Four strictly correlated electrons in a row of three model atoms

On a continuous line, the density ρ is a sum of normalized peaks, with weights 2 for exp(−2|x|), 1 for exp(−|x − 3|) and 1 for exp(−2|x − 5|). Pairs at distance d repel with w = exp(−d/2). V is the least mean repulsion of any plan, a joint distribution of the four positions with density ρ.

Bounds on the repulsion are rounded outwards (lower ones down, upper ones up), but the terms of a sum to the nearest. Gaps come from the printed numbers.

Let N(x) be the mean number to the left of x. For falling, convex w, Seidl's plan is optimal (Colombo, De Pascale and Di Marino): draw t uniformly from (0, 1), and put the electrons where N(x) = t, t + 1, t + 2 and t + 3. It keeps the count in every interval as steady as whole numbers allow. Here the electrons' territories meet at x = −0.01, 1.23 and 4.33.

To bound its energy, cut t into K equal slices. Since w is convex, a pair's mean repulsion in a slice is at least w at its mean distance (Jensen), and at most the chord of w there, drawn across all distances that the positions' ranges allow (w at the least, if they are unbounded). For K = 5, with the chords from unrounded positions:
t | ranges of the positions | mean positions | repulsion ≥ | ≤
0 to 0.2 | −∞ to −0.83, −0.01 to 0.09, 1.23 to 2.14, 4.33 to 4.73 | −1.36, 0.04, 1.68, 4.55 | 0.4966 + 0.2187 + 0.0521 + 0.4404 + 0.1049 + 0.2381 ≥ 1.550 | 1.908
0.2 to 0.4 | −0.83 to −0.48, 0.09 to 0.23, 2.14 to 2.77, 4.73 to 4.97 | −0.635, 0.159, 2.486, 4.856 | 0.6723 + 0.2100 + 0.0642 + 0.3124 + 0.0955 + 0.3057 ≥ 1.660 | 1.686
0.4 to 0.6 | −0.48 to −0.27, 0.23 to 0.41, 2.77 to 3.19, 4.97 to 5.19 | −0.368, 0.316, 2.986, 5.071 | 0.7103 + 0.1869 + 0.0659 + 0.2632 + 0.0928 + 0.3526 ≥ 1.671 | 1.686
0.6 to 0.8 | −0.27 to −0.13, 0.41 to 0.69, 3.19 to 3.74, 5.19 to 5.56 | −0.195, 0.541, 3.450, 5.354 | 0.6921 + 0.1616 + 0.0624 + 0.2335 + 0.0901 + 0.3860 ≥ 1.625 | 1.649
0.8 to 1 | −0.13 to −0.01, 0.69 to 1.23, 3.74 to 4.33, 5.56 to ∞ | −0.067, 0.927, 4.046, 6.161 | 0.6084 + 0.1279 + 0.0444 + 0.2102 + 0.0730 + 0.3473 ≥ 1.411 | 1.682

Averaging over the slices, with the last upper bound standing for V in gap/V:
K | V ≥ | V ≤ | gap/V | time
1 | 1.55 | 3.35 | 113% | 0.02 s
2 | 1.57 | 2.14 | 36% | 0.02 s
5 | 1.5834 | 1.7222 | 8.7% | 0.03 s
20 | 1.5899 | 1.6095 | 1.2% | 0.1 s
100 | 1.59155 | 1.59401 | 0.15% | 0.5 s
500 | 1.59183 | 1.59216 | 0.021% | 3 s

The dual certificate is the Kantorovich potential u, whose slope at x is the leftward force from the other electrons when one is at x. With u(−∞) = 0, uncertified and from unrounded positions:
x | ρ | N(x) | the others | u′ | u
−2 | 0.040 | 0.022 | 0.0, 1.3, 4.4 | 0.30 | 0.61
−1 | 0.28 | 0.144 | 0.1, 1.9, 4.6 | 0.44 | 0.98
0 | 2.0 | 1.025 | −1.9, 1.3, 4.4 | 0.12 | 1.44
1 | 0.34 | 1.933 | 0.0, 4.1, 6.2 | −0.16 | 1.28
2 | 0.22 | 2.167 | −0.9, 0.1, 4.7 | −0.18 | 1.08
3 | 0.52 | 2.507 | −0.4, 0.3, 5.1 | −0.05 | 0.97
4 | 0.32 | 2.883 | −0.1, 0.9, 5.9 | 0.03 | 0.97
5 | 1.1 | 3.432 | −0.4, 0.3, 2.8 | −0.25 | 0.83
6 | 0.16 | 3.907 | −0.1, 0.9, 4.1 | −0.25 | 0.56
7 | 0.027 | 3.982 | 0.0, 1.2, 4.3 | −0.17 | 0.35

Moving the peaks, with their shapes fixed (K = 200):
centres | V ≥ | V ≤
0, 1.5, 2.5 | 2.5209 | 2.5223
0, 2.25, 3.75 | 1.9808 | 1.9821
0, 4.5, 7.5 | 1.12149 | 1.12231
0, 6, 10 | 0.88451 | 0.88522